Two-sided bounds on the π ionization energies of borole

Borole, C₄H₅B, is the planar ring BH–CH–CH–CH–CH, numbered 1 to 5 in that order. The ring atoms lie on a circle in the yz plane, with z pointing from its centre to B1 and numbers increasing from +z towards +y, and outside bonds are radial. Its bonds, and their symmetric copies, are B1–C2 = 1.59, C2–C3 = 1.35, C3–C4 = 1.51, B–H = 1.19 and C–H = 1.09 Å. Ĥ is the Coulomb Hamiltonian of 4 π electrons (30 more are frozen) in 5 orbitals: π₁² π₂² of Hartree–Fock (RHF) in cc-pVDZ, and the 3 virtual π combinations closest to the STO-3G space. Its rounded integrals define a finite-basis problem, not the continuum one. Energies are in eV, with totals counted from E(RHF) = −179.020 Eh. The Fock levels are π₁ −12.29 (28% each on C3 and C4), π₂ −8.44 (31% each on C2 and C5), π₃ 3.20 (46% on B1), π₄ 10.02 (31% each on C3 and C4) and π₅ 10.19 (48% on B1). Percentages are uncertified weights of orbitals on atoms and, below, of vectors in excitations i → a of the RHF determinant (only the largest are listed).

ψ is the lowest of 28 ¹A₁ states (in C₂v). Bound the vertical ionization energies I₁ ≤ I₂ ≤ …, counted within each symmetry, to ²A₂ and ²B₁ states of C₄H₅B⁺ in the same orbitals, with trial spaces of up to n + 1 holes and n particles (1h, 2h1p, …) and sharp floors under higher levels. Bounds are rounded outwards. Widths are taken from the printed bounds; other table entries, intermediate steps and diagnostics use unrounded values.

As exceptions, the intervals for I + ε and comparisons between bounds come from the printed numbers. In the tables, the Ritz value θ₁ is an upper bound, and so is rounded up.

A converged Temple bound fixes ψ's energy at −1.4460. Counted from there, Ritz values θ_j are upper bounds on I_j. Let W be the Gram matrix of their residuals, with W₁₁ = σ₁². Let β_m be level m + 1, rounded down after an untimed diagonalization and proved by a Cholesky factorization, so that I_(m+1) ≥ β_m. If θ_m < β_m, the eigenvalues of the m×m matrix θ_j δ_jk − W_jk/√((β_m − θ_j)(β_m − θ_k)) are lower bounds on I₁ to I_m (Lehmann; Temple for m = 1).

²A₂ has 20 states, beginning with 96% π₂ hole, 53% π₁ π₂ → π₃, 74% π₁ π₂ → π₃ and 37% π₁ π₂ → π₃, and β₁ = 15.97, β₂ = 18.96 and β₃ = 21.00. The bare π₂ hole has θ = 8.442 + 1.446, and 16% of its variance is from 2h1p terms; its largest part is 28% π₁ π₂² → π₃ π₄. At 2h1p, θ₁ = 9.705, θ₂ = 16.277, W₁₁ = 13.13, W₂₂ = 5.973 and |W₁₂| = 2.370. Temple gives I₁ ≥ 9.705 − 13.13/(15.97 − 9.705) ≈ 7.60. For m = 2 the diagonal is 9.705 − 13.13/9.255 = 8.29 and 16.277 − 5.973/2.683 = 14.05, and the coupling 2.370/√(9.255×2.683) = 0.476, so I₁ ≥ 8.24 and I₂ ≥ 14.08.
space | size | ms | θ₁ | σ₁ | I₁ ≥ (m = 1) | I₁ ≥ (m = 2) | I₁ ≥ (m = 3) | I₂ without β₁
1h | 1 | 0.3 | 9.89 | 4.05 | 7.19 | – | – | –
2h1p | 7 | 0.4 | 9.71 | 3.62 | 7.60 | 8.24 | 5.94 | [14.08, 16.28]
3h2p | 16 | 0.4 | 9.080 | 0.359 | 9.060 | 9.066 | 9.067 | [15.50, 16.07]
At 3h2p, m = 3 is 1.5 times as tight as Temple. At 2h1p, m = 3 is 1.8 times looser than Temple.

²B₁ has 20 states, beginning with 64% π₁ hole, 58% π₂² → π₃ and 46% π₁² → π₃, and β₁ = 13.37 and β₂ = 20.16. The bare π₁ hole has θ = 12.294 + 1.446, and 15% of its variance is from 2h1p terms; its largest part is 26% π₁² π₂ → π₃ π₄. At 3h2p, Temple gives I₁ ≥ 12.422 − 0.6862²/(13.37 − 12.422) ≈ 11.92.
space | size | ms | θ₁ | σ₁ | I₁ ≥ (m = 1) | I₁ ≥ (m = 2)
1h | 1 | 0.4 | 13.74 | 4.19 | – | –
2h1p | 7 | 0.4 | 12.84 | 2.62 | −0.06 | 11.28
3h2p | 16 | 0.5 | 12.422 | 0.686 | 11.925 | 12.349
At 2h1p, m = 2 is 8.3 times as tight as Temple.

The best bounds, including those from β, compare with Koopmans' theorem (ε is the Fock level, as rounded) as follows, for the distinct tabulated levels enclosed to within 2 eV:
state | largest part | I | width/I | Koopmans' −ε | I + ε
1 ²A₂ | 96% π₂ hole | [9.067, 9.080] | 0.14% | 8.44 | [0.627, 0.640]
1 ²B₁ | 64% π₁ hole | [12.349, 12.422] | 0.59% | 12.29 | [0.059, 0.132]
2 ²A₂ | 53% π₁ π₂ → π₃ | [15.97, 16.07] | 0.62% | – | –